Staging in an intercalation compound, with V₃, V₄, V₅ and μ

Each gallery of an infinite layered host is empty or full, n = 0 or 1, and full galleries must be at least 3 apart. The energy is the sum over i of w = V₃nᵢ₋₃nᵢ + V₄nᵢ₋₄nᵢ + V₅nᵢ₋₅nᵢ − μnᵢ. Bound the least energy per gallery, E₀, over all sequences, for (V₃, V₄, V₅, μ) = (3, 2, 1, 6), (3, 2, 2, 6) and (4, 3, 2, 3).

A sequence is a walk v → v′ on 9 states, the last five symbols, and w(x) is the cost of appending x, with × if that is forbidden. For any function u, u(v′) − u(v) telescopes, so E₀ ≥ min [w + u(v′) − u(v)] over all steps. Any cycle's mean cost is an upper bound, and the best u reaches the minimum mean cycle.

For (3, 2, 1, 6), no step is cheaper than appending 1 to 00000, so E₀ ≥ −6. Howard's policy iteration chooses one step p from each state, at first the cheapest. It keeps the best cycle, reroutes the states that miss it, and solves u(v) = w − (cycle mean) + u(v′) along p. The next round takes the steps of least w + u(v′). The table gives each round's p, after rerouting, and its u.

v | w(0) | w(1) | p₁ | u₁
00000 | 0 | −6 | 1 | −3
00001 | 0 | × | 0 | 2
00010 | 0 | × | 0 | 1
00100 | 0 | −3 | 1 | 0
01000 | 0 | −4 | 1 | −1
01001 | 0 | × | 0 | 2
10000 | 0 | −5 | 1 | −2
10001 | 0 | × | 0 | 2
10010 | 0 | × | 0 | 1

Round 1: repeating (100) gives E₀ ≤ −1. Take u = u₁. Then no excess Δ = w + u(v′) − u(v) + 1 is negative:

v | u | Δ(0) | Δ(1)
00000 | −3 | 1 | 0
00001 | 2 | 0 | ×
00010 | 1 | 0 | ×
00100 | 0 | 0 | 0
01000 | −1 | 0 | 0
01001 | 2 | 0 | ×
10000 | −2 | 0 | 0
10001 | 2 | 0 | ×
10010 | 1 | 0 | ×

Δ vanishes along 01001 → 10010 → 00100 → 01001, which repeats (001), which is stage 3, so E₀ = (V₃ − μ)/3 = −1. Other cycles, such as (0001), (00001) and (000001), have no excess either. In all, 12 steps on 9 states lie on such cycles. The largest eigenvalue of their adjacency matrix is the root 1.3803 of x⁴ − x³ − 1, whose logarithm, 0.322, is the residual entropy per gallery. Now vary μ alone. As E₀ is concave, certificates at the crossings and limits (not shown) prove the whole table.

a ground state | E₀ | range
(0) | 0 | μ ≤ 0
(000001) | −μ/6 | 0 ≤ μ ≤ 6
(001) | (3 − μ)/3 | μ ≥ 6

For (3, 2, 2, 6), no step is cheaper than appending 1 to 00000, so E₀ ≥ −6.

v | w(0) | w(1) | p₁ | u₁ | p₂ | u₂
00000 | 0 | −6 | 1 | −3 | 1 | −3
00001 | 0 | × | 0 | 2 | 0 | 2
00010 | 0 | × | 0 | 1 | 0 | 1
00100 | 0 | −3 | 1 | 0 | 1 | 0
01000 | 0 | −4 | 1 | −1 | 1 | −1
01001 | 0 | × | 0 | 2 | 0 | 2
10000 | 0 | −4 | 1 | −1 | 0 | −2
10001 | 0 | × | 0 | 2 | 0 | 2
10010 | 0 | × | 0 | 1 | 0 | 1

Gaps are relative to the full range of the energy per gallery, from the minimum to the maximum mean cycle, 1.
Round 1: repeating (100) gives E₀ ≤ −1. The worst step, 10000 → 00000, gives E₀ ≥ −3 + 1 = −2, a gap of 100%.
Round 2: repeating (100) gives E₀ ≤ −1. Take u = u₂. Then no excess Δ = w + u(v′) − u(v) + 1 is negative:

v | u | Δ(0) | Δ(1)
00000 | −3 | 1 | 0
00001 | 2 | 0 | ×
00010 | 1 | 0 | ×
00100 | 0 | 0 | 0
01000 | −1 | 0 | 0
01001 | 2 | 0 | ×
10000 | −2 | 0 | 1
10001 | 2 | 0 | ×
10010 | 1 | 0 | ×

Δ vanishes along 01001 → 10010 → 00100 → 01001, which repeats (001), which is stage 3, so E₀ = (V₃ − μ)/3 = −1. Other cycles, such as (0001) and (000001), have no excess either. In all, 11 steps on 9 states lie on such cycles. The largest eigenvalue of their adjacency matrix is the root 1.30408 of x⁵ − x⁴ + x³ − 2x² + x − 1, whose logarithm, 0.265, is the residual entropy per gallery. Now vary μ alone.

a ground state | E₀ | range
(0) | 0 | μ ≤ 0
(000001) | −μ/6 | 0 ≤ μ ≤ 6
(001) | (3 − μ)/3 | μ ≥ 6

For (4, 3, 2, 3), no step is cheaper than appending 1 to 00000, so E₀ ≥ −3.

v | w(0) | w(1) | p₁ | u₁ | p₂ | u₂
00000 | 0 | −3 | 1 | −14/5 | 1 | 0
00001 | 0 | × | 0 | 0 | 0 | 5/2
00010 | 0 | × | 0 | −1/5 | 0 | 2
00100 | 0 | 1 | 0 | −2/5 | 0 | 3/2
01000 | 0 | 0 | 0 | −3/5 | 0 | 1
01001 | 0 | × | 0 | 0 | 0 | 5/2
10000 | 0 | −1 | 1 | −4/5 | 0 | 1/2
10001 | 0 | × | 0 | 0 | 0 | 5/2
10010 | 0 | × | 0 | −1/5 | 0 | 2

Gaps are relative to the full range, 5/6.
Round 1: repeating (00001) gives E₀ ≤ −1/5. The worst step, 10000 → 00000, gives E₀ ≥ −14/5 + 4/5 = −2, a gap of 216%.
Round 2: repeating (100000) gives E₀ ≤ −1/2. Take u = u₂. Then no excess Δ = w + u(v′) − u(v) + 1/2 is negative:

v | u | Δ(0) | Δ(1)
00000 | 0 | 1/2 | 0
00001 | 5/2 | 0 | ×
00010 | 2 | 0 | ×
00100 | 3/2 | 0 | 5/2
01000 | 1 | 0 | 2
01001 | 5/2 | 0 | ×
10000 | 1/2 | 0 | 3/2
10001 | 5/2 | 0 | ×
10010 | 2 | 0 | ×

Δ vanishes along 00001 → 00010 → 00100 → 01000 → 10000 → 00000 → 00001, which repeats (000001), which is stage 6, so E₀ = −μ/6 = −1/2. No other cycle ties. A cheapest fault, …(000001) 0000001 (000001)…, pays 1/2 on 00000 → 00000. Now vary μ alone.

a ground state | E₀ | range
(0) | 0 | μ ≤ 0
(000001) | −μ/6 | 0 ≤ μ ≤ 8
(001) | (4 − μ)/3 | μ ≥ 8